Adsorbed layer on the checkerboard lattice, with V₁, V₂ and W

The infinite checkerboard lattice consists of the integer points (x, y) with x + y odd, with metric R² = x² + y². Only symmetries that also keep the grid of points with x and y both even count. Each site has an occupation n = 0 or 1, and H = Σ V nᵢnⱼ + Σ W nᵢnⱼnₖ, counting each pair once, with couplings labelled by symmetry class. The particles model adatoms on the bridge sites of an fcc(100) face, ignoring any lower symmetry of the substrate. W acts on every image of the straight row (0,−1), (1,0), (2,1) (2 per site).

class | R² | example | pairs per site
1 | 2 | (1,0) to (0,1) | 2
2 | 4 | (−1,0) to (1,0) | 1

Bound the least energy per site E₀ at each coverage θ from 0 to 1, for (V₁, V₂, W) = (10, 3, 1), (10, 3, −1), (20, 19, −3), (20, −15, 11), (6, −4, 1), (6, −1, −1) and (−3, 2, 1).

With spatial averages θ = ⟨n⟩, P = ⟨nᵢnⱼ⟩ and T = ⟨nᵢnⱼnₖ⟩, the energy per site is E = 2V₁P₁ + V₂P₂ + 2WT. An inequality that holds in every state of a small cluster can be averaged over all the cluster's symmetry images. That makes it a linear constraint on these moments in any configuration, periodic or not. Below, a, b, c, … are the values on a cluster's sites, in order, and brackets give the classes of their pairs. Coexisting domains of two structures attain the chord between their points (θ, E). Kanamori's method proves a chord to be E₀ by writing E minus the chord as a sum of nonnegative terms.

For (10, 3, 1), E = 20P₁ + 3P₂ + 2T. A search of periodic cells suggests these structures, with moments (θ, P₁, P₂, T):
I: the empty lattice; (0, 0, 0, 0); E = 0
II: particles only at (0,1), with periods (2,2), (2,−2) (4-site √2×√2 cell); (1/4, 0, 0, 0); E = 0
III: particles only where x ≡ 1 mod 2 (2-site cell); (1/2, 0, 1/2, 0); E = 3/2
IV: vacancies only where y ≡ 0 mod 3 (6-site cell); (2/3, 1/3, 1/2, 0); E = 49/6
V: vacancies only where y ≡ 1 mod 4 (4-site cell); (3/4, 1/2, 1/2, 1/4); E = 12
VI: the full lattice; (1, 1, 1, 1); E = 25

Chord I–II is exact, as E = 20P₁ + 3P₂ + 2T ≥ 0.
On the square a (0,−1), b (−1,0), c (1,0), d (0,1) [ab, ac, bd, cd in class 1; ad, bc in 2], the integer N = a+b+c+d has ⟨N⟩ = 4θ and ⟨N²⟩ = 4θ + 8P₁ + 4P₂, so (N−1)(N−2) ≥ 0 gives L₁ = 1 − 4θ + 4P₁ + 2P₂ ≥ 0.
Chord II–III is exact, as E − (6θ − 3/2) = (3/2)L₁ + 14P₁ + 2T ≥ 0.
On (1,0), (0,1) [in class 1], L₂ = ⟨(1−a)(1−b)⟩ = 1 − 2θ + P₁ ≥ 0.
On the sites of L₁, N = a+b+c+d has ⟨N⟩ = 4θ and ⟨N²⟩ = 4θ + 8P₁ + 4P₂, so (N−2)(N−3) ≥ 0 gives L₃ = 3 − 8θ + 4P₁ + 2P₂ ≥ 0.
Chord III–IV is exact, as E − (40θ − 37/2) = 14L₂ + (3/2)L₃ + 2T ≥ 0.
On the straight row a (0,−1), b (1,0), c (2,1) [ab, bc in class 1; abc in T], L₄ = ⟨b(1−a)(1−c)⟩ = θ − 2P₁ + T ≥ 0.
Chord IV–V is exact, as E − (46θ − 45/2) = 18L₂ + (3/2)L₃ + 2L₄ ≥ 0.
On (−1,0), (1,0) [in class 2], L₅ = ⟨(1−a)(1−b)⟩ = 1 − 2θ + P₂ ≥ 0.
Chord V–VI is exact, as E − (52θ − 27) = 24L₂ + 2L₄ + 3L₅ ≥ 0.

So at chemical potential μ the ground state has θ = 1/4 for 0 < μ < 6, θ = 1/2 for 6 < μ < 40, θ = 2/3 for 40 < μ < 46 and θ = 3/4 for 46 < μ < 52. A linear program at fixed θ also bounds E₀, starting from the range that the one-site moment leaves each term alone (Fréchet's inequalities). The table gives its bound at the θ of II, III, IV and V as larger clusters are admitted, and the worst gap there, relative to the 9/2 by which III beats a random arrangement with the same θ, which has E = 6.

θ | 1/4 | 1/2 | 2/3 | 3/4 | gap
each term alone (Fréchet) | 0 | 0 | 23/3 | 12 | 33%
plus L on ≤ 3 sites | 0 | 0 | 23/3 | 12 | 33%
plus L on ≤ 4 sites | 0 | 3/2 | 49/6 | 12 | 0

For (10, 3, −1), E = 20P₁ + 3P₂ − 2T. The candidates are:
I: θ = 0, E = 0
II: θ = 1/4, E = 0
III: θ = 1/2, E = 3/2
VII: vacancies only at (1,0), with periods (2,2), (2,−2) (4-site √2×√2 cell); (3/4, 1/2, 1/2, 1/2); E = 21/2
VI: θ = 1, E = 21

On the sites of L₄, ⟨ab(1−c) + bc(1−a)⟩ = 2P₁ − 2T, so L₆ = P₁ − T ≥ 0.
Chord I–II is exact, as E = 2L₆ + 18P₁ + 3P₂ ≥ 0.
Chord II–III is exact, as E − (6θ − 3/2) = (3/2)L₁ + 2L₆ + 12P₁ ≥ 0.
Chord III–VII is exact, as E − (36θ − 33/2) = 12L₂ + (3/2)L₃ + 2L₆ ≥ 0.
Chord VII–VI is exact, as E − (42θ − 21) = 18L₂ + 3L₅ + 2L₆ ≥ 0.
So θ = 1/4 for 0 < μ < 6, θ = 1/2 for 6 < μ < 36 and θ = 3/4 for 36 < μ < 42. At θ = 1/2 the linear program's bound, with Fréchet's inequalities always kept, drops from 3/2 to 1/2 without L₆. No other single L matters there.

For (20, 19, −3), E = 40P₁ + 19P₂ − 6T. The candidates are:
I: θ = 0, E = 0
II: θ = 1/4, E = 0
VIII: particles only where x − y ≡ 1 mod 4 (4-site √2×√2 cell); (1/2, 1/4, 0, 1/4); E = 17/2
VII: θ = 3/4, E = 53/2
VI: θ = 1, E = 53

Chord I–II is exact, as E = 6L₆ + 34P₁ + 19P₂ ≥ 0.
Chord II–VIII is exact, as E − (34θ − 17/2) = (17/2)L₁ + 6L₆ + 2P₂ ≥ 0.
Chord VIII–VII is exact, as E − (72θ − 55/2) = (17/2)L₃ + 2L₅ + 6L₆ ≥ 0.
Chord VII–VI is exact, as E − (106θ − 53) = 34L₂ + 19L₅ + 6L₆ ≥ 0.
So θ = 1/4 for 0 < μ < 34, θ = 1/2 for 34 < μ < 72 and θ = 3/4 for 72 < μ < 106. At θ = 1/2 the linear program's bound drops from 17/2 to 13/2 without L₆. No other single L matters there.

For (20, −15, 11), E = 40P₁ − 15P₂ + 22T. The candidates are:
I: θ = 0, E = 0
III: θ = 1/2, E = −15/2
IV: θ = 2/3, E = 35/6
IX: vacancies only where y ≡ 0 mod 4 (4-site cell); (3/4, 1/2, 3/4, 1/4); E = 57/4
VI: θ = 1, E = 47

On the sites of L₅, L₇ = ⟨b(1−a)⟩ = θ − P₂ ≥ 0.
Chord I–III is exact, as E + 15θ = 15L₇ + 40P₁ + 22T ≥ 0.
On a (−1,0), b (1,0), c (0,1), d (2,1), e (1,2), add these lines, whose means follow the arrows:
  b − c − 2d → −2θ
  bd + de − ce → P₁
  −2ab → −2P₂
  cd − be → 0, in a further class 2′, with R² = 4
  2ace → 2T
Over 2⁵ states the least sum is −2, so L₈ = 2 − 2θ + P₁ − 2P₂ + 2T ≥ 0.
Chord III–IV is exact, as E − (80θ − 95/2) = (65/2)L₂ + (15/2)L₈ + 7T ≥ 0.
Chord IV–IX is exact, as E − (101θ − 123/2) = (93/2)L₂ + 7L₄ + (15/2)L₈ ≥ 0.
Chord IX–VI is exact, as E − (131θ − 84) = 84L₂ + 22L₄ + 15L₇ ≥ 0.
So θ = 1/2 for −15 < μ < 80, θ = 2/3 for 80 < μ < 101 and θ = 3/4 for 101 < μ < 131.

For (6, −4, 1), E = 12P₁ − 4P₂ + 2T. The candidates are:
I: θ = 0, E = 0
III: θ = 1/2, E = −2
IX: θ = 3/4, E = 7/2
VI: θ = 1, E = 10

Chord I–III is exact, as E + 4θ = 4L₇ + 12P₁ + 2T ≥ 0.
Chord III–IX is exact, as E − (22θ − 13) = 11L₂ + 2L₇ + L₈ ≥ 0.
Chord IX–VI is exact, as E − (26θ − 16) = 16L₂ + 2L₄ + 4L₇ ≥ 0.
So θ = 1/2 for −4 < μ < 22 and θ = 3/4 for 22 < μ < 26.

For (6, −1, −1), E = 12P₁ − P₂ − 2T. The candidates are:
I: θ = 0, E = 0
III: θ = 1/2, E = −1/2
VI: θ = 1, E = 9

Chord I–III is exact, as E + θ = 2L₆ + L₇ + 10P₁ ≥ 0.
Chord III–VI is exact, as E − (19θ − 10) = 10L₂ + 2L₆ + L₇ ≥ 0.
So θ = 1/2 for −1 < μ < 19. At θ = 1/2 the linear program's bound drops from −1/2 to −3/2 without L₆. No other single L matters there.

For (−3, 2, 1), E = −6P₁ + 2P₂ + 2T. The candidates are:
I: θ = 0, E = 0
X: particles only at (1,0), (0,1), (2,1), (1,2), with periods (4,0), (0,4) (8-site 2×2 cell); (1/2, 1/4, 0, 0); E = −3/2
VI: θ = 1, E = −2

On (−1,0), (1,0), (0,1) [ac, bc in 1; ab in 2], (a+b−c)(a+b−c−1) ≥ 0 gives L₉ = θ − 2P₁ + P₂ ≥ 0.
Chord I–X is exact, as E + 3θ = 2L₄ + L₉ + P₂ ≥ 0.
Chord X–VI is exact, as E − (−θ − 1) = 2L₄ + L₅ + L₉ ≥ 0.
So θ = 1/2 for −3 < μ < −1. At θ = 1/2 the linear program's bound drops from −3/2 to −2 without L₄ and −2 without L₉. No other single L matters there.

The searches whose results were kept took 0.5 s.